Nine spin-polarized electrons on Haldane's sphere at 2l = 16 with softened Coulomb repulsion

N = 9 spin-polarized electrons share the 17 orbitals of one Landau level on a sphere, a finite shell with l = 8. That is the value 2l = 2 N − 2 of the composite-fermion liquid ν = 1/2 state. With n_m the number of pairs of angular momentum 2l − m (m odd), and Haldane's pseudopotentials V_m as coefficients,
H = 0.4107 n₁ + 0.2913 n₃ + 0.2422 n₅ + 0.2156 n₇ + 0.1994 n₉ + 0.1892 n₁₁ + 0.183 n₁₃ + 0.1798 n₁₅.
These are the rounded values for 1/√(r² + 1) (in units of e²/εℓ) in the n = 0 Landau level, with r the chord in magnetic lengths ℓ and radius √8. There is no neutralizing background. Bound the ground-state energy E.

Bounds are rounded outwards (lower ones down, upper ones up), and the certificate's constant down. Gaps come from the printed numbers, and the shares of the excess are rounded to sum to 100%.

The 8 numbers n_m ≥ 0 sum to 36. Spread evenly over the pair states they give 9.836, the mean energy of all 24,310 states. The occupations 01111000001111100 of the L_z orbitals give E ≤ 9.475. An unrestricted determinant (80 ms) gives E ≤ 9.430. The best vector in 910 occupation states (30 ms) gives E ≤ 9.284. Gaps to the best upper bound are given as shares of the 0.552 gained below that mean.

Minimizing ⟨H⟩ over mean n_m, under conditions that every state obeys, bounds E from below. The rank-k density multipole has the square G_k = 9 + 2 Σ R_k(m) n_m ≥ 0, where the 6j symbol in R_k(m) = 17(−1)^m{8 8 16−m; 8 8 k} makes it a polynomial in x = (16 − m)(17 − m)/144 − 1: R₁ = x, R₂ = (144 x² + x − 48)/95. The eight holes form h_m = n_m − (1/17) w_m ≥ 0 pairs in a channel of w_m states, so n₁ ≥ 31/17, n₃ ≥ 27/17, n₅ ≥ 23/17 and so on.
With G₁ alone, the minimum 8.582 has n₅ = 216/7 and n₇ = 36/7, where R₁ ≈ −0.083, −0.375 and G₁ = 0. Dually, with rounded multipliers, every V_m ≥ 0.2498 + 0.0912 R₁, and Σ R_k n_m ≥ −4.5, so E ≥ 36·0.2498 − 4.5·0.0912 ≥ 8.582.
With G₁ and G₂ alone, the minimum 9.032 has n₃ ≈ 16.61, n₅ ≈ 11.34 and n₁₅ ≈ 8.05, where R₂ ≈ −0.397, −0.496, 0.958 and G₁ = G₂ = 0. Dually, again with rounded multipliers, every V_m ≥ 0.2719 + 0.1306 R₁ + 0.0382 R₂, so E ≥ 36·0.2719 − 4.5·0.1688 ≥ 9.028.
With G₁, …, G₃ alone, the minimum 9.151 has n₁ ≈ 1.07, n₃ ≈ 19.67, n₉ ≈ 9.27 and n₁₁ ≈ 5.99, where R₃ ≈ −0.246, −0.373, 0.360, −0.039 and G₁ = G₂ = G₃ = 0.
With G₁, …, G₈ alone, the minimum 9.158 has n₁ ≈ 1.31, n₃ ≈ 18.71, n₅ ≈ 1.04, n₇ ≈ 0.616, n₉ ≈ 7.47 and n₁₁ ≈ 6.85, where R₈ ≈ −0.095, −0.354, 0.319, −0.291, 0.156, 0.136 and G₁ = G₂ = G₃ = G₇ = G₈ = 0.
Each row gives the bound, and the multipole that its minimum violates most, both from unrounded n_m.
conditions | E ≥ | gap | worst multipole | time
G_k, k ≤ 1 | 8.582 | 127% | G₂ = −25 | <1 ms
G_k, k ≤ 2 | 9.032 | 46% | G₃ = −16 | <1 ms
G_k, k ≤ 3 | 9.151 | 24% | G₉ = −4.6 | <1 ms
G_k, k ≤ 4 | 9.151 | 24% | G₉ = −4.6 | <1 ms
G_k, k ≤ 5 | 9.151 | 24% | G₉ = −4.6 | <1 ms
G_k, k ≤ 6 | 9.151 | 24% | G₉ = −4.6 | <1 ms
G_k, k ≤ 8 | 9.158 | 23% | G₉ = −5.2 | <1 ms
G_k, k ≤ 10 | 9.184 | 18% | all ≥ 0 | 1 ms
all G_k, holes | 9.185 | 18% | all ≥ 0 | 2 ms
Onsager's choice, subtracting the potential's own multipole expansion, gives 8.993 (gap 53%).

A rounded certificate for the full linear program subtracts
0.0842 G₁ + 0.0373 G₂ + 0.0102 G₃ + 0.0017 G₈ + 0.006 G₉ + 0.0047 G₁₀ + 0.0024 h₁₅
from H, leaving the constant −1.29648 and pair energies ≥ 0.29110. So E ≥ 36·0.29110 − 1.29648 ≥ 9.183. The best trial state's excess of 0.101 over that sits, by unrounded values, in G₂ (41%), G₃ (29%), G₁₀ (11%), G₉ (11%) and G₈ (5%), with the other 3% in smaller terms. The unrounded certificate, which isn't printed, proves the stronger 9.185.

For cubic O, O†O + OO† has no three-body part, so it constrains the n_m too. Its positivity for O = a†a†a† (T1: 19 blocks up to 3×3, 20 ms) gives 9.246 (gap 6.9%). Adding O = a†a†a (T2: 23 blocks up to 8×8, 50 ms) gives 9.272 (gap 2.2%). In all, 9.272 ≤ E ≤ 9.284, with the lower bound from the run with T2, whose own certificate isn't printed.

The mean n_m at each optimum, and the structure factor from all the unrounded n_m (uncertified):
m | x | spread evenly | linear program | + T1, T2 | best trial
1 | 0.67 | 8.21 | 2.14 | 3.69 | 3.85
3 | 0.26 | 7.15 | 15.47 | 11.83 | 11.63
5 | −0.08 | 6.09 | 4.20 | 5.87 | 5.72
7 | −0.38 | 5.03 | 2.22 | 3.62 | 3.81
9 | −0.61 | 3.97 | 5.33 | 4.51 | 4.56
11 | −0.79 | 2.91 | 4.22 | 3.95 | 3.96
13 | −0.92 | 1.85 | 2.24 | 2.01 | 1.96
15 | −0.99 | 0.79 | 0.18 | 0.52 | 0.52
G_k/9 for k = 1, …, 12, linear program: 0, 0, 0, 0.86, 2.33, 1.17, 0.41, 0, 0, 0, 0.43, 0.78.
+ T1, T2: 0.00, 0.10, 0.29, 0.89, 1.62, 0.88, 0.52, 0.31, 0.20, 0.23, 0.39, 0.57.
Best trial: 0.00, 0.12, 0.32, 0.85, 1.58, 0.89, 0.52, 0.30, 0.20, 0.26, 0.41, 0.57.

Adding ⟨H⟩ ≤ 9.284 and extremizing each quantity proves that every ground state has 3.66 ≤ ⟨n₁⟩ ≤ 4.06, 10.82 ≤ ⟨n₃⟩ ≤ 12.33, 9.67 ≤ ⟨G₅⟩ ≤ 16.92 and G₁ ≤ 0.174. As L(L + 1) = 72 G₁, its angular momentum is L ≤ 3, out of a possible 36.